A quantum Hall bilayer at total filling 2/5 of a Landau level that is 90% n = 1 and 10% n = 0, with softened Coulomb repulsion

Spin-polarized electrons, half in each of two infinite planes, are confined to a Landau level that is 90% n = 1 and 10% n = 0, at total filling ν = 2/5, with no tunnelling. Lengths are in magnetic lengths ℓ, and energies in e²/ℓ. The Coulomb law is softened over a length 3. The pair potential is v(r) = 1/√(r² + 9), with transform v̂(k) = 2π exp(−3k)/k. The level's form factor is F = 1 − (9/20)x, with x = k². Between the layers it is v_o = v(√(r² + d²)), for separations d = 0.3, 1 and 3. We bound ε, the least interaction energy per particle less the uniform mean field, in this projected model.

Bounds are rounded outwards: lower ones and their terms down, and upper ones (the trial states' energies) up. Gaps and percentages come from the printed numbers.

A particle has on average aₘ ≥ 0 partners of relative angular momentum m in its own layer, and bₘ ≥ 0 in the other. The guiding centres Rⱼ have three nonnegative structure factors s = ⟨|Σⱼσⱼ exp(ik·Rⱼ)|²⟩/N, averaged over angles. In s₊, σ = 1 and the mean density's peak is removed; in s₋, σ = ±1 by layer; and in sₓ, σ flips the layer. With [f] = ∫s f exp(−x/2) dx, x = k² and Laguerre's Lₘ(x),

aₘ = 2/5 − 2(−1)ᵐ + ([Lₘ]₊ + [Lₘ]₋)/2, bₘ = 2/5 + ([Lₘ]₊ − [Lₘ]₋)/2, [Lₘ]ₓ = (−1)ᵐ(2 − bₘ).

The last relation holds because swapping a pair's labels is, by the statistics, swapping its positions. Likewise aₘ = 0 for even m. With U_± = F²(v̂ ± v̂_o)/(8π), ε = ε₀ + ([U₊]₊ + [U₋]₋)/2, where ε₀ = −½∫(U₊ + U₋) exp(−x/2) dx = −0.13503, rounded down. Since s ≥ 0, any W ≤ U has [W] ≤ [U], and any Y ≥ 0 has [Y] ≥ 0. A certificate is a W whose moment the constraints bound from below. Interval arithmetic proves each inequality for all x > 0.

d = 0.3. No short certificate was found that gains much.

d = 1.
W₊ = 0.0011305L₀ + 0.0006725L₁ + 0.0004325L₂ + 0.000245L₃ + 0.0001165L₄ + 0.000047L₅ + 0.0000135L₆ + 0.0000025L₇ = 0.00266 − 0.003072x + 0.0025915x²/2 − 0.0015385x³/6 + 0.0006415x⁴/24 − 0.0001805x⁵/120 + 0.000031x⁶/720 − 0.0000025x⁷/5040 ≤ U₊
W₋ = 0.0009615L₀ + 0.0006725L₁ + 0.0004205L₂ + 0.00024L₃ + 0.0001165L₄ + 0.000047L₅ + 0.0000135L₆ + 0.0000025L₇ = 0.002474 − 0.003033x + 0.0025645x²/2 − 0.0015335x³/6 + 0.0006415x⁴/24 − 0.0001805x⁵/120 + 0.000031x⁶/720 − 0.0000025x⁷/5040 ≤ U₋
Y = 0.000001L₀ ≥ 0

x | 0.5 | 1.3 | 1.8 | 2.1 | 4 | 5.4 | 6.6 | 7.2
U₊ | 0.04815 | 0.00226 | 0.00022 | 0.00001 | 0.00034 | 0.00035 | 0.00028 | 0.00025
W₊ | 0.00142 | 0.00036 | 0.00009 | 0.00001 | 0.00016 | 0.00030 | 0.00028 | 0.00023
U₋ | 0.00276 | 0.00021 | 0.00002 | 1×10⁻⁶ | 0.00005 | 0.00006 | 0.00006 | 0.00005
W₋ | 0.00125 | 0.00021 | −0.00007 | −0.00015 | −0.00003 | 0.00006 | 7×10⁻⁷ | −0.00006
Y | 1×10⁻⁶ | 1×10⁻⁶ | 1×10⁻⁶ | 1×10⁻⁶ | 1×10⁻⁶ | 1×10⁻⁶ | 1×10⁻⁶ | 1×10⁻⁶

So [W₊]₊ + [W₋]₋ − [Y]ₓ = 0.00255 − 0.00532ν + 0.00017b₀ + 0.001345a₁ + 0.000012b₂ + 0.000485a₃ + 0.000005b₃ + 0.000094a₅ + 0.000005a₇, and ε ≥ −0.13503 + 0.00021 = −0.13482.

d = 3.
W₊ = 0.003801L₀ + 0.002454L₁ + 0.001502L₂ + 0.00086L₃ + 0.000438L₄ + 0.000195L₅ + 0.000067L₆ + 0.0000155L₇ = 0.0093325 − 0.0112755x + 0.0099905x²/2 − 0.0064445x³/6 + 0.0029605x⁴/24 − 0.0009225x⁵/120 + 0.0001755x⁶/720 − 0.0000155x⁷/5040 ≤ U₊
W₋ = 0.0036L₀ + 0.002416L₁ + 0.001504L₂ + 0.000862L₃ + 0.000437L₄ + 0.000194L₅ + 0.000067L₆ + 0.0000165L₇ = 0.0090965 − 0.0112455x + 0.0100035x²/2 − 0.0064675x³/6 + 0.0029895x⁴/24 − 0.0009425x⁵/120 + 0.0001825x⁶/720 − 0.0000165x⁷/5040 ≤ U₋
Y = 0.000003L₀ − 0.000001L₁ + 0.000002L₂ − 0.000002L₃ + 0.000001L₄ − 0.000001L₇ = 0.000002 + 0.000006x − 0.000019x²/2 + 0.000033x³/6 − 0.000034x⁴/24 + 0.000021x⁵/120 − 0.000007x⁶/720 + 0.000001x⁷/5040 ≥ 0

x | 0.5 | 1 | 1.4 | 1.7 | 2 | 5.1 | 5.3 | 5.5
U₊ | 0.03603 | 0.00485 | 0.00102 | 0.00025 | 0.00003 | 0.00022 | 0.00022 | 0.00022
W₊ | 0.00482 | 0.00209 | 0.00082 | 0.00025 | −0.00009 | 0.00022 | 0.00021 | 0.00019
U₋ | 0.01488 | 0.00268 | 0.00064 | 0.00017 | 0.00002 | 0.00020 | 0.00020 | 0.00019
W₋ | 0.00460 | 0.00189 | 0.00064 | 0.00007 | −0.00025 | 0.00019 | 0.00019 | 0.00018
Y | 3×10⁻⁶ | 3×10⁻⁶ | 2×10⁻⁶ | 2×10⁻⁶ | 2×10⁻⁶ | 0.00001 | 0.00001 | 0.00001

So [W₊]₊ + [W₋]₋ − [Y]ₓ = 0.008786 − 0.018665ν + 0.000204b₀ + 0.00487a₁ + 0.000039b₁ + 0.001722a₃ + 0.000002b₄ + 0.000389a₅ + 0.000001b₅ + 0.000032a₇, and ε ≥ −0.13503 + 0.00066 = −0.13437.

Upper bounds come from Hartree–Fock states. In a coherent one every electron is in the layers' even superposition, and in a staggered one each layer has its own shifted copy of the pattern.

State | d = 0.3 | d = 1 | d = 3
coherent uniform occupation | −0.0539 | −0.0530 | −0.0478
coherent stripes | −0.1251 (period 5.7) | −0.1232 (period 5.7) | −0.1119 (period 5.8)
coherent triangular Wigner crystal | −0.1289 | −0.1269 | −0.1150
coherent triangular crystal of 2-particle bubbles | −0.1290 | −0.1270 | −0.1151
coherent triangular crystal of 3-particle bubbles | −0.1273 | −0.1254 | −0.1140
staggered stripes | −0.1249 (period 11.2) | −0.1225 (period 10) | −0.1182 (period 6.9)
staggered triangular Wigner crystal | −0.1289 | −0.1288 | −0.1287
staggered square Wigner crystal | −0.1290 | −0.1289 | −0.1286
staggered square crystal of 2-particle bubbles | −0.1288 | −0.1278 | −0.1234

Optimized lower bounds follow, first from the pair constraints up to a given m, and last with one group of them left out.

Constraints | d = 0.3 | d = 1 | d = 3 | Time
s ≥ 0 alone | −0.1351 | −0.1351 | −0.1351 | –
m ≤ 1 | −0.1351 | −0.1351 | −0.1351 | 0.06 s
m ≤ 3 | −0.1351 | −0.1350 | −0.1349 | 0.1 s
m ≤ 5 | −0.1350 | −0.1349 | −0.1345 | 0.1 s
m ≤ 7 | −0.1350 | −0.1349 | −0.1344 | 0.2 s
m ≤ 11 | −0.1350 | −0.1349 | −0.1344 | 0.3 s
m ≤ 15 | −0.1350 | −0.1348 | −0.1344 | 0.4 s
m ≤ 19 | −0.1350 | −0.1348 | −0.1344 | 0.7 s
m ≤ 19 without the statistics' zeros | −0.1350 | −0.1348 | −0.1344 | –
m ≤ 18 without aₘ ≥ 0 | −0.1351 | −0.1351 | −0.1351 | –
m ≤ 19 without bₘ ≥ 0 | −0.1351 | −0.1349 | −0.1344 | –
m ≤ 19 without sₓ ≥ 0 | −0.1350 | −0.1348 | −0.1344 | –

With gaps relative to the best trial energy:
At d = 0.3, −0.1350 ≤ ε ≤ −0.1290 (4.7%).
At d = 1, −0.1348 ≤ ε ≤ −0.1289 (4.6%).
At d = 3, −0.13437 ≤ ε ≤ −0.1287 (4.4%).

The first amplitudes at the relaxations' optima are uncertified, and 0 means under 0.0005. They're left out for d = 0.3.

m | 0 | 1 | 2 | 3 | 4 | 5 | 6 | 7
pseudopotential Vₘ in a layer | 0.258 | 0.237 | 0.219 | 0.203 | 0.190 | 0.179 | 0.170 | 0.161
d = 1, Vₘ across | 0.249 | 0.230 | 0.213 | 0.199 | 0.186 | 0.176 | 0.167 | 0.159
d = 1, aₘ | 0 | 0 | 0 | 0 | 0 | 0 | 0 | 2.07
d = 1, bₘ | 0 | 0.59 | 0 | 0 | 2.35 | 1.36 | 0 | 0
d = 3, Vₘ across | 0.202 | 0.190 | 0.180 | 0.171 | 0.163 | 0.155 | 0.149 | 0.143
d = 3, aₘ | 0 | 0 | 0 | 0 | 0 | 0 | 0 | 0.92
d = 3, bₘ | 0 | 0 | 0.70 | 2.48 | 0 | 0 | 0 | 0